Where are the electrons of Kr¹⁰⁺?

Kr¹⁰⁺ (iron-like krypton) has 26 electrons and a fixed nucleus, with H = Σᵢ(−½∇ᵢ² − 36/rᵢ) + W (continuum, nonrelativistic, atomic units), where W sums 1/rᵢⱼ over 325 pairs. Let n count the electrons within R of the nucleus. Bound ⟨n⟩ in an exact ground state, of energy E, for R = 0.06, 0.24, 0.38 and 0.87 bohr.

Bounds are rounded outwards (lower ones down, upper ones up). The gap and percentages come from the printed numbers.

The Hartree–Fock determinant [Ar] 3d⁸ ³F gives E ≤ −2715.6. So for any number t, a lower bound L on H + tn gives, in the ground state, t⟨n⟩ ≥ L − E ≥ L + 2715.6. Smearing the 26 electrons to Gaussians of width s lowers their repulsion, and their difference from a screening charge (charges q shaped like exp(−r²/a²)) has a positive Coulomb energy. Dropping that square gives Onsager's inequality W ≥ Σᵢu(rᵢ) − D, with u(r) = maxₛ[Σq erf(r/√(a² + s²))/r − 1/(√(2π)s)] and D = ΣΣqq′/√(π(a² + a′²)). That leaves independent electrons, whose lowest levels we add up. At t = 0, (q, a) = (1.7, 0.042), (5.7, 0.12), (9.6, 0.33), (8.9, 0.55) gives D ≤ 904.48 (the unrounded sum of self-energies near 27.5, 108, 111, 57.5 and cross terms near 86.0, 55.4, 31.0, 176, 102, 150). At a few radii, with one term for each Gaussian and the smeared electron's self-energy last, adding the terms as rounded:

r | best s | u(r) | screened charge 36 − ru
0.02 | 0.029 | 36 + 52 + 33 + 18 − 14 = 125 | 33.5
0.05 | 0.037 | 27.0 + 48.6 + 32.4 + 18.2 − 10.8 = 115.4 | 30.2
0.1 | 0.053 | 16.4 + 41.0 + 31.5 + 18.0 − 7.5 = 99.4 | 26.1
0.2 | 0.088 | 8.5 + 26.9 + 28.4 + 17.3 − 4.5 = 76.6 | 20.7
0.5 | 0.18 | 3.40 + 11.39 + 18.05 + 13.85 − 2.22 = 44.47 | 13.8
1 | 0.40 | 1.70 + 5.70 + 9.54 + 8.57 − 1.00 = 24.51 | 11.5

Lower bounds on the filled levels of −½∇² − 36/r + u are 1s² −530.30, 2s² −78.54, 2p⁶ −72.70, 3s² −18.76, 3p⁶ −16.56, 3d⁸ −12.50, so E ≥ −1890.76 − 904.48 ≥ −2795.3. That gap, 79.7 or 2.9% of the upper bound's size, gets divided by t, so t can't be small, while a large t distorts the atom.

The term tn is a barrier of radius R for t > 0, which bounds the count from below, and a well for t < 0, which bounds it from above. The screening is refitted each time. The table has the best t tried from a round series, and, if that gives information, a smaller and a larger one.

R | t | L | count
0.06 | 150 | −2506.5 | ≥ 1.3
0.06 | 300 | −2252.1 | ≥ 1.5
0.06 | 700 | −1813.7 | ≥ 1.2
0.06 | −150 | −3122.1 | ≤ 2.8
0.06 | −300 | −3499.9 | ≤ 2.7
0.06 | −700 | −4920.1 | ≤ 3.2
0.24 | 30 | −2508.0 | ≥ 6.9
0.24 | 70 | −2180.6 | ≥ 7.6
0.24 | 150 | −1838.0 | ≥ 5.8
0.24 | −20 | −3005.6 | ≤ 14.5
0.24 | −50 | −3364.8 | ≤ 13.0
0.24 | −100 | −4129.6 | ≤ 14.2
0.38 | 20 | −2533.1 | ≥ 9.1
0.38 | 50 | −2201.2 | ≥ 10.2
0.38 | 100 | −1753.2 | ≥ 9.6
0.38 | −15 | −3035.4 | ≤ 21.4
0.38 | −30 | −3316.0 | ≤ 20.1
0.38 | −70 | −4202.0 | ≤ 21.3
0.87 | 7 | −2622.9 | ≥ 13.2
0.87 | 15 | −2452.8 | ≥ 17.5
0.87 | 30 | −2239.7 | ≥ 15.8
0.87 | −500 | −15776.9 | ≤ 26.2 (no information)

For the barrier of height 50 and radius 0.38, (q, a) = (1.8, 0.043), (6.2, 0.13), (8.4, 0.52), (9.5, 0.69) gives D ≤ 715.43 and, per electron, the lower bounds 1s² −495.08, 2s² −41.46, 2p⁶ −35.77, 3s² −16.73, 3p⁶ −14.36, 3d⁸ −9.80, so H + tn ≥ −1485.72 − 715.43 ≥ −2201.2. Hence ⟨n⟩ ≥ (−2201.2 + 2715.6)/50 ≥ 10.2. Keeping the screening of t = 0 would give only 9.7.

For the well of depth 30 and radius 0.38, (q, a) = (1.4, 0.039), (3.7, 0.1), (12.8, 0.24), (8, 0.39) gives D ≤ 1123.16 and, per electron, the lower bounds 1s² −545.69, 2s² −96.39, 2p⁶ −90.00, 3s² −23.25, 3d¹⁰ −23.19, 3p⁴ −22.57, so H + tn ≥ −2192.84 − 1123.16 ≥ −3316.0. Hence ⟨n⟩ ≤ (−3316.0 + 2715.6)/(−30) ≤ 20.1. Keeping the screening of t = 0 would give only 21.0.

Taking the best rows, and that the count lies between 0 and 26:

R | subshells with ⟨r⟩ < R | determinant's count | certified count | enclosed charge 36 − ⟨n⟩
0.06 | 1s | 2.0 | 1.5 to 2.7 | 33.3 to 34.5
0.24 | 1s 2s 2p | 9.9 | 7.6 to 13.0 | 23.0 to 28.4
0.38 | 1s 2s 2p | 14.1 | 10.2 to 20.1 | 15.9 to 25.8
0.87 | 1s 2s 2p 3s 3p 3d | 25.0 | 17.5 to 26.0 | 10.0 to 18.5

The intervals span 60%, 55%, 70% and 34% of the determinant's counts. On average at most 8.5 electrons lie beyond 0.87 bohr.